Delsarte–Yudin bounds for 49 axes on ℝP³ with the Yukawa repulsion exp(−6r)/r

N = 49 undirected axes in ℝ⁴ act as classical particles. Two at an angle θ have the distance r = sin θ. (As unit quaternions they are orientations of a rigid body, and θ is half the rotation angle.) The energy E sums exp(−6r)/r over all 1176 pairs, and E₀ is its minimum.

Bounds are rounded outwards (lower ones down, upper ones up). Gaps come from the printed bounds, and shares of the gap are rounded so that they add up.

Write exp(−6r)/r as f(t), with t = cos²θ. The zonal polynomials of ℝP³ are P₁ = (4t − 1)/3, P₂ = (16t² − 12t + 1)/5, P₃ = (64t³ − 80t² + 24t − 1)/7, P₄ = (256t⁴ − 448t³ + 240t² − 40t + 1)/9, P₅ = (1024t⁵ − 2304t⁴ + 1792t³ − 560t² + 60t − 1)/11, … By the addition theorem, each structure factor S_k = 1 + (2/49) Σ_pairs P_k(t) is a sum of squares. For h = Σ c_k P_k,
E = 1200.5 c₀ − 24.5 h(1) + Σ_pairs (f − h) + 24.5 Σ_(k≥1) c_k S_k,
so E₀ ≥ 1200.5 c₀ − 24.5 h(1) if h ≤ f and c₁, c₂, … ≥ 0.

Where should h touch f? The uniform moments are ⟨t^j⟩ = 1/4, 1/8, 5/64, 7/128, 21/512, … If S₁ to S_m vanished, a particle's 48 partners would have Σ t^j = 49⟨t^j⟩ − 1 = 45/4, 41/8, 181/64, 215/128, 517/512, … up to j = m. Rule m, the Gauss or Radau quadrature for these sums, puts w partners at each root t of a polynomial. As f's derivatives are nonnegative, its Hermite interpolant there is an h ≤ f. Each has c_k ≥ 0, and proves E₀ ≥ 24.5 Σ w f. The last column is the rule's own 1 + Σ w P_(m+1)(t), which no real configuration can make negative. All entries are calculated from the unrounded t and w.
m | polynomial | t (w) | f(t) | lower bound | S_(m+1)
1 | 64t − 15 | 0.234 (48) | 0.005997 | 7.05 | −8.0
2 | t(90t − 41) | 0 (23.3), 0.456 (24.7) | 0.002479, 0.01619 | 11.21 | −4.5
3 | 624t² − 408t + 29 | 0.081 (33.04), 0.573 (14.96) | 0.003316, 0.03029 | 13.78 | −2.0
4 | t(464t² − 368t + 51) | 0 (13.45), 0.179 (22.91), 0.614 (11.64) | 0.002479, 0.004805, 0.03874 | 14.563 | 1.1
At m = 5, 128t³ − 80t² + 1 has a root outside (0, 1). Rule 4 has S₆ = 4.6, S₇ = −2.3, S₈ = 1.4, S₉ = 1.0, S₁₀ = 1.4.

For an explicit h of degree 4, round the nodes to 0, 0.2, 0.2, 0.6, 0.6 (doubled where h is tangent). Calculated unrounded and shown to 6 decimals, f's divided differences are
order 0: 0.002479, 0.005221, 0.005221, 0.035558, 0.035558
order 1: 0.013713, 0.020776, 0.075842, 0.213114
order 2: 0.035316, 0.137663, 0.343182
order 3: 0.170578, 0.513796
order 4: 0.57203
h = 0.002479 + 0.013713t + 0.035316t(t − 0.2) + 0.170578t(t − 0.2)² + 0.57203t(t − 0.2)²(t − 0.6)
= 0.002479 − 0.000256t + 0.127253t² − 0.401452t³ + 0.57203t⁴
= 0.018241 + 0.089723 P₁ + 0.106399 P₂ + 0.065581 P₃ + 0.02011 P₄.
Here f − h = t(t − 0.2)²(t − 0.6)² f⁽⁵⁾(ξ)/120 ≥ 0, h(1) = 0.30005 and E₀ ≥ 14.54.

Rule 4 violates S₇ ≥ 0. Linear programs go further, with h ≤ f proved in interval arithmetic.
degree | k > 4 held at S_k ≈ 0 | nearest shells t (w) with w ≥ 0.01, uncertified | lower bound | next S_k ≤ −0.002 (k ≤ 18) | seconds
7 | 7 | 0.019 (17.73), 0.209 (19.08), 0.619 (11.19) | 14.625 | S₈ = −1.0 | 0.04
8 | 7, 8 | 0.082 (13.49), 0.244 (13.85), 0.622 (10.87) | 14.658 | S₁₁ = −0.17 | 0.06
11 | 7, 8, 11 | 0.086 (13.22), 0.245 (13.63), 0.622 (10.86) | 14.659 | – | 0.06

The best of 1000 numerical descents has, numerically, 27 kinds of site, with t from 0 to 0.690. Its verified energy gives 14.659 ≤ E₀ ≤ 14.850. Relative to the upper bound, the gap is 53% at degree 1, 25% at 2, 7.2% at 3, 1.9% at 4, 1.5% at 7, 1.3% at 8 and 1.3% at 11.

Of the remaining gap of 0.191, Σ (f − h) supplies 55.3% (all shares are uncertified, and from unrounded values). Here the trial's pairs are assigned to the relaxed optimum's nearest shell in t:
r | partners, relaxed | partners, trial | share of gap
0.615 | 10.9 | 10.98 | 47.2%
0.869 | 13.6 | 11.67 | 7.6%
0.956 | 13.2 | 13.71 | 0.4%
0.999 | 10.3 | 11.63 | 0.1%
The S_k supply 44.7%. Forbidding P_k at degree 11 adds the last column to the relative gap. A 0 means zero within the solvers' tolerance.
k | c_k | relaxed S_k | trial S_k | share of gap | loss
1 | 0.0920 | 0 | 0.00032 | 0.4% | 75%
2 | 0.110 | 0 | 0.0023 | 3.3% | 46%
3 | 0.0693 | 0 | 0.0066 | 5.9% | 22%
4 | 0.0216 | 0 | 0.033 | 9.3% | 5.2%
5 | 0 | 1.5 | 1.8 | 0% | 0
6 | 0 | 3.0 | 2.2 | 0% | 0
7 | 0.00303 | 0 | 0.32 | 12.4% | 0.65%
8 | 0.00172 | 0 | 0.52 | 11.6% | 0.23%
9 | 0 | 0.76 | 0.71 | 0% | 0
10 | 0 | 2.7 | 1.7 | 0% | 0
11 | 0.000126 | 0 | 1.1 | 1.8% | 0.0034%

No slack term can exceed the gap, so a ground state has every r ≥ 0.34 (by interval bounds on the last f − h; the trial's least is 0.557) and S₁ ≤ 0.191/(24.5c₁) ≤ 0.085.